27 free fermions in a decomino

· · A · · ·
B C D E F G
H · · I J ·

A to J are unit squares. Spinless fermions fill the lowest 27 levels λₙ of the continuum −∇² in their union, which has hard walls. Bound each level and the total energy. Is Weyl's two-term formula a bound?

Bounds are rounded outwards (lower ones down, upper ones up). Gaps and percentages come from the printed numbers.

With area 10, the Li–Yau bound on the sum is 2π×27²/10 ≥ 458.0. Cutting the region into rectangles, and freeing each side that isn't entirely wall, lowers every level. A rectangle's levels are π² times the sum of (half-waves/length)² along x and y:

piece | size | hard on | levels/π²
A | 1×1 | left, right, top | 1 + (1/2)² = 5/4; 1 + (3/2)² = 13/4; too high: 2² + (1/2)² = 17/4
BH | 1×2 | left, bottom, top | (1/2)² + (1/2)² = 1/2; (1/2)² + 1 = 5/4; (1/2)² + (3/2)² = 5/2; (3/2)² + (1/2)² = 5/2; (3/2)² + 1 = 13/4; too high: (1/2)² + 2² = 17/4
C | 1×1 | bottom, top | 0 + 1 = 1; 1 + 1 = 2; 0 + 2² = 4; too high: 1 + 2² = 5
D | 1×1 | bottom | 0 + (1/2)² = 1/4; 1 + (1/2)² = 5/4; 0 + (3/2)² = 9/4; 1 + (3/2)² = 13/4; too high: 2² + (1/2)² = 17/4
EFIJ | 2×2 | bottom, top | 0 + (1/2)² = 1/4; (1/2)² + (1/2)² = 1/2; 0 + 1 = 1; (1/2)² + 1 = 5/4; 1 + (1/2)² = 5/4; 1 + 1 = 2; 0 + (3/2)² = 9/4; (1/2)² + (3/2)² = 5/2; (3/2)² + (1/2)² = 5/2; 1 + (3/2)² = 13/4; (3/2)² + 1 = 13/4; 0 + 2² = 4; too high: (1/2)² + 2² = 17/4
G | 1×1 | right, bottom, top | (1/2)² + 1 = 5/4; (3/2)² + 1 = 13/4; too high: (1/2)² + 2² = 17/4

Hard partitions raise every level:

piece | size | levels/π²
AD, BH | 1×2 | 1 + (1/2)² = 5/4; 1 + 1 = 2; 1 + (3/2)² = 13/4; 2² + (1/2)² = 17/4; 1 + 2² = 5; 2² + 1 = 5; too high: 2² + (3/2)² = 25/4
C, G | 1×1 | 1 + 1 = 2; 1 + 2² = 5; 2² + 1 = 5; too high: 2² + 2² = 8
EFIJ | 2×2 | (1/2)² + (1/2)² = 1/2; (1/2)² + 1 = 5/4; 1 + (1/2)² = 5/4; 1 + 1 = 2; (1/2)² + (3/2)² = 5/2; (3/2)² + (1/2)² = 5/2; 1 + (3/2)² = 13/4; (3/2)² + 1 = 13/4; (1/2)² + 2² = 17/4; 2² + (1/2)² = 17/4; (3/2)² + (3/2)² = 9/2; 1 + 2² = 5; 2² + 1 = 5; too high: (3/2)² + 2² = 25/4

Crouzeix–Raviart levels μₙ on triangles of diameter at most h give 1/λₙ ≤ 1/μₙ + (0.1893h)² (Liu). This proves λ₃₂ ≥ 50.5, which lets the Lehmann–Goerisch method turn 31 piecewise polynomial Ritz functions into lower bounds. Level by level, there are four lower bounds and two upper ones:

n | ≥ cut | ≥ enclosing 6×3 box | ≥ Liu | ≥ Lehmann | ≤ Ritz | ≤ partitioned
1 | 2.46 | 1.37 | 4.45 | 4.4778 | 4.4779 | 4.94
2 | 2.46 | 2.19 | 7.81 | 7.9106 | 7.9107 | 12.34
3 | 4.93 | 3.56 | 9.43 | 9.5281 | 9.5282 | 12.34
4 | 4.93 | 4.66 | 10.15 | 10.2460 | 10.2461 | 12.34
5 | 9.86 | 5.48 | 11.56 | 11.6405 | 11.6406 | 12.34
6 | 9.86 | 5.48 | 13.89 | 13.9868 | 13.9869 | 19.74
7 | 12.33 | 6.85 | 14.81 | 14.9083 | 14.9084 | 19.74
8 | 12.33 | 7.95 | 16.49 | 16.6068 | 16.6070 | 19.74
9 | 12.33 | 8.77 | 17.12 | 17.2561 | 17.2562 | 19.74
10 | 12.33 | 10.14 | 19.60 | 19.7392 | 19.7393 | 19.74
11 | 12.33 | 10.96 | 21.16 | 21.3679 | 21.3680 | 24.68
12 | 12.33 | 10.96 | 23.80 | 24.1136 | 24.1138 | 24.68
13 | 19.73 | 11.24 | 24.37 | 24.6371 | 24.6373 | 32.08
14 | 19.73 | 12.33 | 28.06 | 28.3985 | 28.3988 | 32.08
15 | 22.20 | 14.25 | 28.76 | 29.0946 | 29.0949 | 32.08
16 | 22.20 | 14.25 | 29.54 | 29.9708 | 29.9711 | 32.08
17 | 24.67 | 14.53 | 30.61 | 31.0469 | 31.0474 | 41.95
18 | 24.67 | 16.72 | 31.68 | 32.1922 | 32.1928 | 41.95
19 | 24.67 | 17.82 | 34.33 | 34.9357 | 34.9367 | 41.95
20 | 24.67 | 17.82 | 37.89 | 38.6498 | 38.6519 | 41.95
21 | 32.07 | 18.64 | 39.07 | 39.8852 | 39.8877 | 44.42
22 | 32.07 | 18.64 | 40.10 | 40.8937 | 40.8965 | 49.35
23 | 32.07 | 19.73 | 41.28 | 42.1037 | 42.1071 | 49.35
24 | 32.07 | 20.01 | 41.91 | 42.7351 | 42.7404 | 49.35
25 | 32.07 | 21.93 | 42.84 | 43.7029 | 43.7092 | 49.35
26 | 32.07 | 21.93 | 44.06 | 44.9215 | 44.9278 | 49.35
27 | 39.47 | 23.30 | 44.90 | 45.7659 | 45.7750 | 49.35

Below, bracketing sums the cut and partitioned columns, and the finer Liu row and the last row sum theirs. The other rows are separate runs. Rows with a polynomial degree use Lehmann–Goerisch and Ritz, on meshes that are plain or graded towards the re-entrant corners. Liu's totals are compared with the last upper bound.

method | size | total ≥ | total ≤ | gap/upper | time
bracketing | 6 and 5 pieces | 522 | 839 | 38% | –
Liu, h = 0.35 | 440 edges | 586.4 | – | 19% | 60 ms
Liu, h = 0.088 | 7520 edges | 709.6 | – | 1.5% | 1.1 s
degree 2 | 121 functions | no bound, as Ritz value 31 is 57.32 | 777.3 | – | 9 ms
degree 3 | 301 functions | 631 | 727 | 13% | 40 ms
degree 3, graded | 811 functions | 663 | 725 | 8.6% | 80 ms
degree 5, graded | 3801 functions | 720.715 | 720.758 | 0.0060% | 0.4 s

With perimeter 20, Weyl's (10λ − 20√λ)/(4π) = n − 1/2 gives 5.18, 7.28, 9.21, 11.0, 12.8, 14.5, 16.2, 17.9, 19.5, 21.1, 22.7, 24.3, 25.9, 27.4, 29.0, 30.5, 32.1, 33.6, 35.1, 36.6, 38.1, 39.6, 41.1, 42.6, 44.1, 45.5, 47.0. It is over 0.6% too high for n = 1, 4, 5, 6, 7, 8, 9, 10, 11, 12, 13, 16, 17, 18, 25, 26 and 27 and over 0.6% too low for n = 2, 3, 14, 20, 21, 22 and 23, so it bounds the levels from neither side. Its total is 730.